Symmetry sectors of spinless fermions on a graph of five sites and five bonds

The bonds ⟨ij⟩ are 1–2, 2–3, 2–4, 2–5, 4–5. N fermions have H = Σ [V nᵢnⱼ − t(cᵢ†cⱼ + cⱼ†cᵢ)]. Enclose the lowest eigenvalue E₀, and find its symmetry, for
  (a) N = 2; t = −1; V = −1
  (b) N = 2; t = −1; V = 6
  (c) N = 2; t = 3; V = 4
  (d) N = 2; t = 1; V = 4

Bounds are rounded outwards (lower ones down, upper ones up), and the distance from E₀ to the levels of any other sector is rounded down.

(a) Label each site by its occupation, and order the creation operators by site. A symmetry relabels them, and reordering gives a sign. Split the 10 states by their signs under the site swap (1 3)(4 5) and the site swap (1 3). In a sector, the amplitudes of a few configurations fix the rest, and each row below gives Hψ at one of them.

Sector (+ +), on 11000, 10010, 01010: [[−1, 2, 0], [1, 1, 1], [0, 2, 0]]. Each diagonal entry, less the sizes of the rest of its row, gives the start of a Gershgorin disc: −3, −1, −2. So no level is below −3.

Sector (+ −), on 10010: one level, −1.

Sector (− +), on 10010, 01010, 00011: [[−1, 1, 0], [2, −2, −1], [0, −2, −1]]. Its characteristic polynomial is x³ + 4x² + x − 2 = (x + 1)(x² + 3x − 2). The lowest root is −3/2 − √17/2 ≈ −3.5616.

Sector (− −), on 11000, 10100, 10010: [[−1, 1, 2], [2, 0, 0], [1, 0, 1]]. Its polynomial is x³ − 5x + 2 = (x − 2)(x² + 2x − 1). The lowest root is −1 − √2 ≈ −2.4142.

So E₀ = −3/2 − √17/2 ≈ −3.5616, in sector (− +). Every level of the other sectors is at least 0.56 higher. A bound from the fully symmetric sector alone would have been false.

(b) Split the 10 states by their signs under the site swap (1 3)(4 5) and the site swap (1 3).

Sector (+ +), on 11000, 10010, 01010: [[6, 2, 0], [1, 1, 1], [0, 2, 7]]. Gershgorin's discs start at 4, −1, 5. So no level is below −1.

Sector (+ −), on 10010: one level, −1.

Sector (− +), on 10010, 01010, 00011: [[−1, 1, 0], [2, 5, −1], [0, −2, 6]]. Its polynomial is x³ − 10x² + 15x + 40. At x = −1.34 − u, it is −(u³ + 14.02u² + 47.1868u + 0.462…), which has no zero for u ≥ 0, and at x = −1.33 it has the other sign, about 0.0084. So the lowest root lies between −1.34 and −1.33.

Sector (− −), on 11000, 10100, 10010: [[6, 1, 2], [2, 0, 0], [1, 0, 1]]. Its polynomial is x³ − 7x² + 2x + 2. At x = −0.41 − u, it is −(u³ + 8.23u² + 8.2443u + 0.0656…), and at x = −0.4 it is 0.016. So the lowest root lies between −0.41 and −0.4.

So −1.34 ≤ E₀ ≤ −1.33, in sector (− +). Every level of the other sectors is at least 0.33 higher. A bound from the fully symmetric sector alone would have been false.

(c) Split the 10 states by their signs under the site swap (1 3)(4 5) and the site swap (1 3).

Sector (+ +), on 11000, 10010, 01010: [[4, −6, 0], [−3, −3, −3], [0, −6, 1]]. Its polynomial is x³ − 2x² − 47x + 102. At x = −6.93 − u, it is −(u³ + 22.79u² + 124.7947u + 1.15…), and at x = −6.92 it is about 0.093. So the lowest root lies between −6.93 and −6.92.

Sector (+ −), on 10010: one level, 3.

Sector (− +), on 10010, 01010, 00011: [[3, −3, 0], [−6, 7, 3], [0, 6, 4]]. Gershgorin's discs start at 0, −2, −2. So no level is below −2.

Sector (− −), on 11000, 10100, 10010: [[4, −3, −6], [−6, 0, 0], [−3, 0, −3]]. Gershgorin's discs start at −5, −6, −6. So no level is below −6.

So −6.93 ≤ E₀ ≤ −6.92, in sector (+ +). Every level of the other sectors is at least 0.92 higher.

(d) Split the 10 states by their signs under the site swap (1 3)(4 5) and the site swap (1 3).

Sector (+ +), on 11000, 10010, 01010: [[4, −2, 0], [−1, −1, −1], [0, −2, 3]]. Its polynomial is x³ − 6x² + x + 26. At x = −1.77 − u, it is −(u³ + 11.31u² + 31.6387u + 0.112…), and at x = −1.76 it is about 0.20. So the lowest root lies between −1.77 and −1.76.

Sector (+ −), on 10010: one level, 1.

Sector (− +), on 10010, 01010, 00011: [[1, −1, 0], [−2, 5, 1], [0, 2, 4]]. Gershgorin's discs start at 0, 2, 2. So no level is below 0.

Sector (− −), on 11000, 10100, 10010: [[4, −1, −2], [−2, 0, 0], [−1, 0, −1]]. Its polynomial is x³ − 3x² − 8x − 2. At x = −1.49 − u, it is −(u³ + 7.47u² + 7.6003u + 0.0482…), and at x = −1.48 it is about 0.027. So the lowest root lies between −1.49 and −1.48.

So −1.77 ≤ E₀ ≤ −1.76, in sector (+ +). Every level of the other sectors is at least 0.27 higher.